Rydberg blockade on a 27-site patch of the kagome lattice, at detuning Δ = 3

27 atoms sit on a triangular grid of spacing 1 (dots are empty):
   .   .   .   1   .
 .   2   .   3   .   .
   4   5   6   7   8
 9   .  10   .  11   .
  12  13  14  15  16
 .  17   .  18   .  19
  20  21  22  23  24
 .   .  25   .  26   .
   .  27   .   .   .
A radius of 1.9 blockades 76 pairs. No such pair may be doubly excited. In units of half the Rabi frequency, H = −Σ σˣᵢ − Δk on the allowed configurations, where k counts excited atoms and Δ = 3. Bound the lowest energy E₀.

Bounds, including those on Hψ/ψ, ⟨k⟩ and the cliques' levels, are rounded outwards (lower ones down, upper ones up). Widths come from the printed bounds.

Keeping the blockade only inside the cliques {1,3,7}, {2,5,6}, {4,9,12}, {8,11}, {10,14,15}, {13,18}, {16,19,24}, {17,20}, {21,25,27}, {22,23,26} enlarges the space, which can only lower the energy. Each clique is then a superatom whose drive grows as √size, with lowest level −(3 + √(9 + 4×3))/2 > −3.792 and −(3 + √(9 + 4×2))/2 > −3.562, so E₀ ≥ −7×3.792 − 3×3.562 = −37.23.

Off-diagonal elements are ≤ 0, so E₀ ≥ min Hψ/ψ for any ψ > 0 (Barta). The N(k) configurations with k excitations leave at most F(k) atoms free to be excited. Take ψ = 1.38ᵏ. Then Hψ/ψ (last column) is lowest for an excited set that leaves the most free:
k | N | such a set | its free atoms | F | −k/1.38 − 3k − 1.38F ≥
0 | 1 | {} | {1…27} | 27 | −37.26
1 | 27 | {1} | {2,4,5,6,8…27} | 24 | −36.85
2 | 275 | {1,8} | {2,4,5,6,9,10,12,13,14,15,17…27} | 21 | −36.43
3 | 1369 | {1,8,27} | {2,4,5,6,9,10,12,13,14,15,17,18,19,20,22,23,24,26} | 18 | −36.02
4 | 3633 | {1,8,19,26} | {2,4,5,6,9,10,12,13,14,17,18,20,21,25,27} | 15 | −35.6
5 | 5328 | {1,2,9,20,27} | {8,10,11,14,15,16,18,19,22,23,24,26} | 12 | −35.19
6 | 4407 | {1,2,8,9,20,27} | {10,14,15,18,19,22,23,24,26} | 9 | −34.77
7 | 2105 | {1,2,8,9,10,19,26} | {17,18,20,21,25,27} | 6 | −34.36
8 | 604 | {1,2,8,9,10,18,19,26} | {17,20,25,27} | 4 | −35.32
9 | 107 | {1,2,8,9,10,17,18,19,26} | {25,27} | 2 | −36.29
10 | 10 | {1,2,8,9,10,17,18,19,25,26} | {} | 0 | −37.25
So this ψ gives E₀ ≥ −37.26. From above, ψ = 4ᵏ weights the rows by N×16ᵏ, mostly k = 7 (2.6%), k = 8 (12.0%), k = 9 (34.1%) and k = 10 (50.9%). The unrounded weights give ⟨k⟩ ≥ 9.325, so E₀ ≤ −(3 + 2/4)⟨k⟩ ≤ −32.63.

Now let ψ be any function of k. Barta gives E₀ ≥ −35.71 if every ratio r(k) = ψ(k+1)/ψ(k) has F(k)r(k) ≤ 35.71 − 3k − k/r(k−1). Rounding each down:
  r(0) = 35.71/27 → 1.322
  r(1) = (35.71 − 3 − 1/1.322)/24 → 1.331
  r(2) = (35.71 − 6 − 2/1.331)/21 → 1.343
  r(3) = (35.71 − 9 − 3/1.343)/18 → 1.359
  r(4) = (35.71 − 12 − 4/1.359)/15 → 1.384
  r(5) = (35.71 − 15 − 5/1.384)/12 → 1.424
  r(6) = (35.71 − 18 − 6/1.424)/9 → 1.499
  r(7) = (35.71 − 21 − 7/1.499)/6 → 1.673
  r(8) = (35.71 − 24 − 8/1.673)/4 → 1.732
  r(9) = (35.71 − 27 − 9/1.732)/2 → 1.756
and finally 35.71 − 30 − 10/1.756 ≈ 0.015 ≥ 0. This is a tridiagonal eigenproblem with squared off-diagonals (k+1)F(k) = 27, 48, 63, 72, 75, 72, 63, 48, 36, 20. Rayleigh's upper bound replaces F(k) by its mean (k+1)N(k+1)/N(k), giving 27, 2²×275/27 ≈ 40.7, 3²×1369/275 ≈ 44.8, 4²×3633/1369 ≈ 42.5, 5²×5328/3633 ≈ 36.7, 6²×4407/5328 ≈ 29.8, 7²×2105/4407 ≈ 23.4, 8²×604/2105 ≈ 18.4, 9²×107/604 ≈ 14.3, 10²×10/107 ≈ 9.35.

Or each excited atom brings its own factor:
atoms | neighbours | factor | true occupation ≈
1, 27 | 1: {3,7} | 1.64 | 0.65
2, 26 | 2: {4,5,6} | 1.64 | 0.92
8, 20 | 8: {3,7,11,16} | 1.64 | 0.22
9, 19 | 9: {4,5,12,13} | 1.64 | 0.92
3, 25 | 3: {1,5,6,7,8} | 1.64 | 0.22
4, 24 | 4: {2,5,9,10,12} | 1.64 | <0.0001
11, 17 | 11: {6,7,8,14,15,16} | 1.64 | 0.65
12, 16 | 12: {4,9,10,13,17,20} | 0.46 | <0.0001
5, 23 | 5: {2,3,4,6,9,10,13} | 0.46 | <0.0001
6, 22 | 6: {2,3,5,7,10,11,14} | 1.64 | 0.0002
7, 21 | 7: {1,3,6,8,10,11,15} | 0.46 | <0.0001
10, 18 | 10: {4,5,6,7,12,13,14,15} | 1.64 | 0.92
13, 15 | 13: {5,9,10,12,14,17,18,21} | 1.64 | <0.0001
14 | 14: {6,10,11,13,15,17,18,22} | 0.46 | <0.0001
Of the 17,866 configurations, none is worse than the first of these three:
  {5,7,12,14,16,21,23} excited, none free: −21 − 7/0.46 ≥ −36.218
  {2,3,9,10,11,17,18,19,25,26} excited, none free: −30 − 10/1.64 ≥ −36.098
  {1,2,9,10,11,17,18,19,25,26} excited, none free: −30 − 10/1.64 ≥ −36.098
So E₀ ≥ −36.218, against −37.26 with one factor.

Barta's and Rayleigh's bounds, each optimized separately, with parameters counted after symmetry and widths relative to the 3.7813 that driving provably gains below −30:
  ψ(k), from the two tridiagonal eigenvalues (10 parameters): [−35.7055, −32.6475], 81%
  a factor per excited atom (14 parameters, 0.2 s): [−36.0897, −33.7383], 62%
  × a function of k (23 parameters, 0.3 s): [−35.0446, −33.7385], 35%
  × a factor per free atom (36 parameters, 1 s): [−33.8523, −33.7784], 2.0%
  × pair factors at distance 2 in the blockade graph (104 parameters, 78 s): [−33.7834, −33.7813], 0.056%
  eigenvector (all 17,866 configurations): [−33.7814, −33.7813]

Elsewhere ψ(k) gives [−5.82, −5.19] at Δ = −4, [−15.61, −11.73] at Δ = 0, [−27.64, −23.55] at Δ = 2 and [−201.00, −200.46] at Δ = 20. For large Δ the ends approach −10Δ − 20/Δ and −10Δ − 9.35/Δ.